Effective mass along ∇x from the ground state's density, in a square lattice with plane group p4mm

In the infinite continuum, H = −∇² + (∇²√ρ)/√ρ has ground state √ρ, where

ρ = 1 − 0.15 C₁ + 0.2 C₂ + 0.5 C₃
C₁ = cos x + cos y
C₂ = cos 2x cos y + cos x cos 2y
C₃ = cos 2x cos 2y

For small k along ∇x the lowest band is φ|k|². Bound φ = m/m*, which is also a mean-field condensate's superfluid fraction at this density.

Bounds are rounded outwards (lower ones down, upper ones up). Percentages come from the printed numbers.

For periodic u, the state √ρ exp(iκ(x + u)) has energy κ²J, where J = ⟨ρ|∇(x + u)|²⟩ is a mean over the cell. The best u is exact to order κ², so φ = min J. Subdividing the cell proves 0.14 ≤ ρ ≤ 1.61, so φ ≥ 0.14. By Cauchy–Schwarz, any conserved current also gives a lower bound. A uniform one gives φ ≥ 1/⟨1/ρ⟩ ≥ 0.81, and straight streamlines (Leggett) the mean of each line's harmonic mean, φ ≥ 0.86. At fixed x, ρ averages to 1 − 0.15 cos x, so the best u(x) gives the harmonic mean of that, φ ≤ 0.989.

Any u has a residual r = ∇·ρ∇(x + u), and correcting it would lower J by exactly ⟨r (−∇·ρ∇)⁻¹ r⟩. Replacing ρ there by its extremes puts the minimum between J − R/0.14 and J − R/1.61, where R = ⟨r (−∇²)⁻¹ r⟩. These 20 waves are needed, with −∇²f = tf:

wave | t | mean square
f₁ = sin x | 1 | 1/2
f₂ = sin 2x cos y | 5 | 1/4
f₃ = sin x cos 2y | 5 | 1/4
f₄ = sin 2x cos 2y | 8 | 1/4
f₅ = sin x cos y | 2 | 1/4
f₆ = sin 2x | 4 | 1/2
f₇ = sin 3x | 9 | 1/2
f₈ = sin 3x cos y | 10 | 1/4
f₉ = sin x cos 3y | 10 | 1/4
f₁₀ = sin 3x cos 2y | 13 | 1/4
f₁₁ = sin 2x cos 3y | 13 | 1/4
f₁₂ = sin 4x | 16 | 1/2
f₁₃ = sin 4x cos y | 17 | 1/4
f₁₄ = sin x cos 4y | 17 | 1/4
f₁₅ = sin 3x cos 3y | 18 | 1/4
f₁₆ = sin 4x cos 2y | 20 | 1/4
f₁₇ = sin 2x cos 4y | 20 | 1/4
f₁₈ = sin 4x cos 3y | 25 | 1/4
f₁₉ = sin 3x cos 4y | 25 | 1/4
f₂₀ = sin 4x cos 4y | 32 | 1/4

∇x·∇C₁ = −f₁, ∇x·∇C₂ = −2 f₂ − f₃ and ∇x·∇C₃ = −2 f₄. So u = 0 has r = 0.15 f₁ − 0.4 f₂ − 0.2 f₃ − f₄ and R = 0.15²×(1/2)/1 + 0.4²×(1/4)/5 + 0.2²×(1/4)/5 + 1²×(1/4)/8 ≈ 0.05250, giving 0.625 ≤ φ ≤ 0.968, which gains nothing from below. Next vary u in f₁, f₂, f₃ and f₄.

−∇·(C₁∇f₁) = f₅ + f₆
−∇·(C₂∇f₁) = f₄ + (1/2) f₅ + (3/2) f₈
−∇·(C₃∇f₁) = (1/2) f₃ + (3/2) f₁₀
−∇·(C₁∇f₂) = 3 f₄ + (3/2) f₅ + 2 f₆ + (7/2) f₈
−∇·(C₂∇f₂) = (1/4) f₅ + (5/4) f₈ + (5/4) f₉ + 2 f₁₂ + (9/4) f₁₅ + (5/2) f₁₆
−∇·(C₃∇f₂) = (7/4) f₁₃ + (11/4) f₁₈
−∇·(C₁∇f₃) = 3 f₄ + (3/2) f₅ + (7/2) f₉
−∇·(C₂∇f₃) = −(1/4) f₅ + (1/2) f₆ + (5/4) f₈ − (5/4) f₉ + (9/4) f₁₅ + (5/2) f₁₇
−∇·(C₃∇f₃) = (1/4) f₁ + (3/4) f₇ − (7/4) f₁₄ + (11/4) f₁₉
−∇·(C₁∇f₄) = 3 f₂ + 3 f₃ + 5 f₁₀ + 5 f₁₁
−∇·(C₂∇f₄) = (1/2) f₁ + (3/2) f₇ + (5/2) f₁₃ + (5/2) f₁₄ + (7/2) f₁₈ + (7/2) f₁₉
−∇·(C₃∇f₄) = 2 f₁₂ + 4 f₂₀

With coefficients c₁, c₂, c₃ and c₄, J = 1 − 0.15 c₁ + 0.2 c₂ + 0.1 c₃ + 0.5 c₄ + 0.5 c₁² + 0.125 c₁c₃ + 0.1 c₁c₄ + 1.25 c₂² − 0.225 c₂c₄ + 1.25 c₃² − 0.225 c₃c₄ + 2 c₄². Near its minimum, u = 0.17 f₁ − 0.09 f₂ − 0.06 f₃ − 0.14 f₄ has J ≈ 0.9404 and
r = 0.0015 f₁ − 0.013 f₂ − 0.0055 f₃ + 0.0185 f₄ − 0.02375 f₅ + 0.0045 f₆ + 0.0645 f₇ − 0.06075 f₈ − 0.024 f₉ − 0.2325 f₁₀ − 0.105 f₁₁ + 0.176 f₁₂ + 0.14875 f₁₃ + 0.0175 f₁₄ + 0.0675 f₁₅ + 0.045 f₁₆ + 0.03 f₁₇ + 0.22175 f₁₈ + 0.1805 f₁₉ + 0.28 f₂₀.
Then R ≈ 0.00451 (its largest parts being 23% from f₁₀, 21% from f₁₂ and 14% from f₂₀), so 0.908 ≤ φ ≤ 0.938. The best u has the symmetry of ∇x·∇ρ, and all such waves up to a cutoff give:

symmetrized waves in u | J ≤ | φ ≥ | φ ≤ | width/(1 − φ) | time
6 with t ≤ 8 | 0.941 | 0.908 | 0.938 | 45% | 2 ms
14 with t ≤ 17 | 0.937 | 0.922 | 0.936 | 21% | 1 ms
32 with t ≤ 40 | 0.9341 | 0.9318 | 0.9339 | 3.2% | 1 ms
71 with t ≤ 89 | 0.93357 | 0.93336 | 0.93355 | 0.29% | 1 ms
158 with t ≤ 200 | 0.9335086 | 0.9334993 | 0.9335078 | 0.013% | 3 ms
351 with t ≤ 445 | 0.93350599 | 0.93350591 | 0.93350598 | 0.00011% | 11 ms

So 1.07123041 ≤ m*/m ≤ 1.07123050. Second order in ρ − 1 gives 1 − 0.05250, which is provably too high, by about 21% of 1 − φ.

Changing the modulation gives:

ρ | second order | certified φ
1 − 0.075 C₁ + 0.1 C₂ + 0.25 C₃ | 0.9869 | [0.9857, 0.9858]
1 + 0.075 C₁ − 0.1 C₂ − 0.25 C₃ | 0.9869 | [0.9873, 0.9874]
1 + 0.2 C₂ + 0.5 C₃ | 0.9588 | [0.9557, 0.9558]
1 − 0.15 C₁ + 0.5 C₃ | 0.9575 | [0.9543, 0.9544]
1 − 0.15 C₁ + 0.2 C₂ | 0.9788 | [0.9782, 0.9783]